Weighted clusters for the spin-1 Heisenberg model on the bond-decorated martini lattice, J = (1, 1, 1)

Spins 1 sit on the infinite martini lattice with an extra site on every bond. Its 2D cell has ten sites (A1 to A3, B, C1 to C3, D1 to D3), and D2(0,1) is D2 shifted by (0,1) cells. Each cell's twelve bonds form three symmetry classes:
class 1, J₁ = 1: A1–C1, A1–C3, A2–C1, A2–C2, A3–C2, A3–C3 (making hexagons)
class 2, J₂ = 1: A1–D2, A2–D1, A3–D3 (making dimers)
class 3, J₃ = 1: B–D1, B–D2(0,1), B–D3(1,0) (making three-arm stars)
H = Σ J Sᵢ·Sⱼ counts each bond once, with ħ = 1. Bound the ground-state energy per site, e.

Bounds are rounded outwards (lower ones down, upper ones up). Unless stated otherwise, gaps and percentages come from the printed numbers.

Let c₁, c₂, c₃ be the means of ⟨S·S⟩ over each class. Then e = 0.6 c₁ + 0.3 c₂ + 0.3 c₃. Adding angular momenta shows 3c₃ ≥ −4 on a three-arm star (B, D1, D2(0,1), D3(1,0)) and 2c₁ + c₂ ≥ −4 on a three-arm star (A1, C1, C3, D2). Multiplying by 0.1 and 0.3 and summing gives e ≥ −1.6000.

Any state bounds e from above. These repeat a unit along the given cell vectors, perhaps with commuting or disjoint gates on top, so that interval arithmetic can evaluate them on the infinite lattice.
optimized unit | repeated by | e ≤
ten unentangled spins | (1,0) (0,1) | −1.2 + 10⁻⁶
ten spins with 12 commuting gates exp(−iθSᶻSᶻ), one a bond, in local axes | (1,0) (0,1) | −1.4625
two 10-site clusters | (1,0) (1,−2) | −1.4661
one 10-site cluster joined by one 3-site gate | (1,0) (0,1) | −1.5225

For Anderson's cluster bound, spread one cell's total couplings, 6 for c₁, 3 for c₂ and 3 for c₃, over the matching terms in a cluster, to make an operator W. Averaged over its symmetry copies, ⟨W⟩ = 10e in the ground state, so e ≥ λ/10 for its lowest eigenvalue λ. The weights can be tuned, and other terms added with weights that cancel over equivalent places, since neither changes that average. These are five of 19 clusters tried with tuned weights, each the best trade-off of bound and simplicity in its size range, except IV, picked as a weaker contrast:
I, A1 with its three neighbours and one further site: A1, D2, B(0,−1), C1, C3
II, a class-1 bond with its three neighbours and one further site: A1, C1, C3, D2, A2, B(0,−1)
III, a class-1 bond with its three neighbours and three further sites: A1, C1, C3, D2, A2, C2, B(0,−1), D3(1,−1)
IV, B with its three neighbours and four further sites: B, D1, D2(0,1), D3(1,0), A1(0,1), A3(1,0), C1(0,1), C2(1,0)
V, A1 with its three neighbours and six further sites: A1, D2, B(0,−1), C1, C3, A2, A3, C2, D1(0,−1), D3(1,−1)

The table has certified lower bounds on e, with the number of free weights in brackets. The gap is from a row's best bound to the best trial state's energy, relative to that energy's magnitude, 1.5225.
cluster | sites | bonds by class | equal weights | tuned weights | added pair terms | added four-site terms | gap | seconds
I | 5 | 2+1+1 | −1.6806 | none free | none free | none free | 10% | <0.1
II | 6 | 3+1+1 | −1.7364 | −1.6806 (2) | −1.6806 (8) | −1.6806 (14) | 10% | 0.1
III | 8 | 4+1+2 | −1.6587 | −1.6045 (4) | −1.5869 (18) | −1.5866 (42) | 4.2% | 5
IV | 8 | 2+2+3 | −1.7726 | −1.7715 (1) | −1.7678 (6) | −1.7677 (12) | 16% | 0.7
V | 10 | 6+1+3 | −1.6428 | −1.5668 (3) | −1.5503 (14) | not run | 1.8% | 26
On V, tuned weights close 63% of the gap from −1.6428 and added pair terms 14%. The 6 sites of II beat the 8 of IV by 0.0871.

Number the sites of V from 1 to 10. Each row's terms share its weight evenly.
for | terms | equal weight | mean in a ground state of that W | tuned weight
c₁ | 1–4, 1–5 | 2 | −0.966 | 5
c₁ | 4–6, 5–7 | 2 | −1.489 | 0.7
c₁ | 6–8, 7–8 | 2 | −1.383 | 0.3
c₂ | 1–2 | 3 | −1.668 | 3
c₃ | 2–3 | 1 | −0.920 | 1.4
c₃ | 3–9, 3–10 | 2 | −1.413 | 1.6
Equal weights let c₁ be −1.489 on 4–6 but −0.966 on the equivalent 1–4. Tuning gives these two terms the weights 0.35 and 2.5, and both means become −1.306 in a mixture of the tuned W's lowest states. For total Sᶻ = 0, 1, 2, 3, 4, W's lowest levels are −15.6692, −15.6692, −15.6692, −15.3597, −14.9085, and no other sector goes below the least of them. With these rounded weights, interval Cholesky factorization proves W ≥ −15.6692, so e ≥ −1.5670. The table's −1.5668 comes from a separate certificate, with the weights tuned to seven decimals.

That optimum still tells apart operators that the lattice makes equivalent. Added terms equalize the sets (a) and (b) in turn, each the best of up to four tried, using two of the eleven further free weights.
set | added terms | mean just before its turn | weight
(a) | S·S on 1–8 | −0.680 | 0.6
(a) | S·S on 4–7, 5–6 | −1.045 | −0.6
(b) | S·S on 2–9, 2–10 | 0.911 | −0.5
(b) | S·S on 9–10 | 1.000 | 0.5
The six earlier weights are now 5.3, 0.5, 0.2, 3, 1.4, 1.6. With this rounding, W ≥ −15.5101, so e ≥ −1.5511, a gain of 0.0159. With unrounded weights, the two steps bring 74% and 26% of the gain. The table's −1.5503 comes from a separate certificate, with all 14 free weights tuned to seven decimals.

The best lower bound is the table's entry for V with added pair terms, whose certificate isn't printed. So −1.5503 ≤ e ≤ −1.5225, which is 0.3225 to 0.3503 below the unentangled state's −1.2. Quantum Monte Carlo on 1000 sites at temperature 1/20 gives an uncertified −1.5270 ± 0.0002, 84% of the way from the lower bound to the upper.
uncertified mean | optimum of cluster V | best trial state | difference × coefficient in e
c₁ | −1.3014 | −1.2873 | 0.0085
c₂ | −1.2841 | −1.2453 | 0.0116
c₃ | −1.2805 | −1.2552 | 0.0076
The last column adds up to 0.0277, which differs from cluster V's gap of 0.0278 owing to rounding.

Retuning cluster III, without added terms, at other values of J₃ gives these bounds, beside its uncertified means:
J₃ | e ≥ | c₁ | c₂ | c₃
0.25 | −1.2919 | −1.32 | −1.34 | −1.32
0.5 | −1.3933 | −1.32 | −1.31 | −1.38
0.75 | −1.4979 | −1.33 | −1.28 | −1.41
1.25 | −1.7123 | −1.33 | −1.24 | −1.44
1.5 | −1.8209 | −1.33 | −1.22 | −1.45
2 | −2.0399 | −1.34 | −1.20 | −1.47
Used as a trial state at another J₃, the original ground state has energy e + (0.3 c₃)(J₃ − 1), which can't be below that row's bound. Since e ≤ −1.5225, J₃ = 2 gives c₃ ≥ (−2.0399 + 1.5225)/0.3 ≥ −1.725 and J₃ = 0.25 gives c₃ ≤ (−1.2919 + 1.5225)/(−0.225) ≤ −1.024.